Free energy of the spin-½ Heisenberg antiferromagnet in a field on the Lieb lattice at T = 3

The infinite Lieb lattice has sites A, B and C in each cell (x,y). The bonds are A–B, A–B(−1,0), A–C, A–C(0,−1) and their translates, where a bare letter means cell 0. Each site has Pauli matrices σ = (X, Y, Z), and H is the sum of σᵢ·σⱼ over bonds and −Zᵢ over sites. Bound f = −T ln tr e^(−H/T) per site.

Bounds are rounded outwards (lower ones down, upper ones up). Gaps and their scale Δ come from the printed numbers, and Δ is rounded up.

Cover the lattice with copies of a tile of N sites. The product of their Gibbs states gives Nf ≤ −T ln tr e^(−H_tile/T) + ⟨cut bonds⟩ (Gibbs–Bogoliubov). For a lower bound, put bonds related by H's symmetries in one class, and divide each coupling in the tile by the share of its class that the tiles keep. H is then the mean of that tiling's symmetric images, and as f is concave in H, Nf is at least the scaled tile's free energy.

The tile 1 = A, 2 = B, 3 = C has these levels, with Sᶻ = ΣZᵢ/2.
total spin 1/2: −4, 0
total spin 3/2: 2
These are without the field, which adds −2 Sᶻ.
The trace is e^(5/3) + e^(1) + 2e^(1/3) + 2e^(−1/3) + e^(−1) + e^(−5/3) ≈ 12.794, and the cut bonds add 0.0425, so f ≤ −2.5348. Scaling 1–2, 1–3 by 2 makes the trace e^(3) + e^(7/3) + e^(1/3) + 2e^(−1/3) + e^(−1) + e^(−5/3) + e^(−7/3) ≈ 33.88, so f ≥ −3.5229.

The tile 1 = A(0,−1), 2 = B(0,−1), 3 = C(0,−1), 4 = A, 5 = B, 6 = C, repeated by (1,0) and (0,2), has these levels.
total spin 0: the characteristic polynomial has the factor E³ + 9E² − E − 89, and the levels are −7.585, −3 − 2√3, −4.205, −3 + 2√3, 2.790
total spin 1: the characteristic polynomial has the factor E⁵ + 7E⁴ − 26E³ − 86E² + 89E + 207, and the levels are −8.751, −5, −1 − 2√2, −2.335, −1.458, −1, −1 + 2√2, 1.913, 3.632
total spin 2: the characteristic polynomial has the factor E³ − 3E² − 13E + 31, and the levels are −3.429, −1, 2.078, 3, 4.350
total spin 3: 5
These are without the field, which adds −2 Sᶻ.
With them unrounded, the trace is e^(3.58) + e^(2.92) + e^(2.53) + e^(2.48) + e^(7/3) + … ≈ 189.11, and the cut bonds add 0.0567, so f ≤ −2.6117. Scaling 1–2, 1–3, 3–4, 4–5, 4–6 by 8/5 makes the trace e^(5.33) + e^(4.67) + e^(4.05) + e^(4.00) + e^(3.45) + … ≈ 637.6, so f ≥ −3.2289.

These are the bounds from the most compact tiles found, with times that leave out that search.
N | bonds kept | f ≥ | f ≤ | time
3 | 2 of 4 | −3.5229 | −2.5348 | 0.02 s
6 | 5 of 8 | −3.2289 | −2.6117 | 0.04 s
9 | 8 of 12 | −3.1620 | −2.6379 | 0.1 s
12 | 12 of 16 | −3.0497 | −2.6862 | 5 s

Now order the sites by y, then x, then letter. Give each a shield, a few earlier sites, and let h be its bonds to earlier sites plus its field. By strong subadditivity, f is at least the mean over sites of ⟨h⟩ − T[S(site and shield) − S(shield)]. Each term alone is at least −T ln λmax(R), where R is e^(−h/T) traced over the site.
A has the earlier neighbours B(−1,0), C(0,−1), and R has eigenvalues 2.112, 2.780, 3.346, 3.953. Its shield then grows by C(1,−1), C(−1,0), C(2,−1).
B has the earlier neighbour A, and R has eigenvalues 2.292, 2.824. Its shield then grows by C(1,−1), C(2,−1), C(3,−1), C(−1,0).
C has the earlier neighbour A, and R has eigenvalues 2.292, 2.824. Its shield then grows by C(−1,0), C(−2,0), B, C(1,−1).
So −ln(3.953 × 2.824 × 2.824) gives f ≥ −3.46. The Markov entropy decomposition instead minimizes that mean over density matrices that agree wherever their images under H's symmetries overlap, with shields grown to k sites. Its gap to the best tiling's f ≤ −2.6862 is given relative to Δ = 0.825, the most that the best lower bound lets f lie below −T ln 2.
k | unknown averages | f ≥ | gap/Δ | time
1 | 9 | −3.0149 | 40% | 0.2 s
2 | 21 | −2.9300 | 30% | 0.2 s
3 | 83 | −2.9202 | 28% | 0.3 s
4 | 336 | −2.9046 | 26% | 1 s
5 | 992 | −2.9044 | 26% | 8 s

These are some uncertified averages in the density matrices that attain those bounds, with a dash where none of them holds the sites.
average | k = 1 | k = 2 | k = 5
⟨XX⟩ on A, B | −0.426 | −0.388 | −0.364
⟨ZZ⟩ on A, B | −0.419 | −0.385 | −0.363
⟨Z⟩ on A | −0.042 | −0.054 | −0.056
⟨Z⟩ on B | 0.231 | 0.252 | 0.258
⟨ZZ⟩ on B(−1,0), C(0,−1) | 0.353 | 0.185 | 0.148
⟨ZZ⟩ on A, C(1,−1) | – | −0.197 | −0.041
⟨ZZ⟩ on C, C(−1,0) | – | 0.114 | 0.081

For comparison, the high-temperature series −T ln 2 − (5/2)T⁻¹ + (7/4)T⁻³ is no bound. It is set beside the bounds on f here.
T | k = 3 ≥ | tiles ≤ | series
12 | −8.527 | −8.481 | −8.525
6 | −4.578 | −4.480 | −4.567
3 | −2.921 | −2.686 | −2.848
3/2 | −2.572 | −2.085 | −2.188
3/4 | −2.644 | −2.033 | 0.295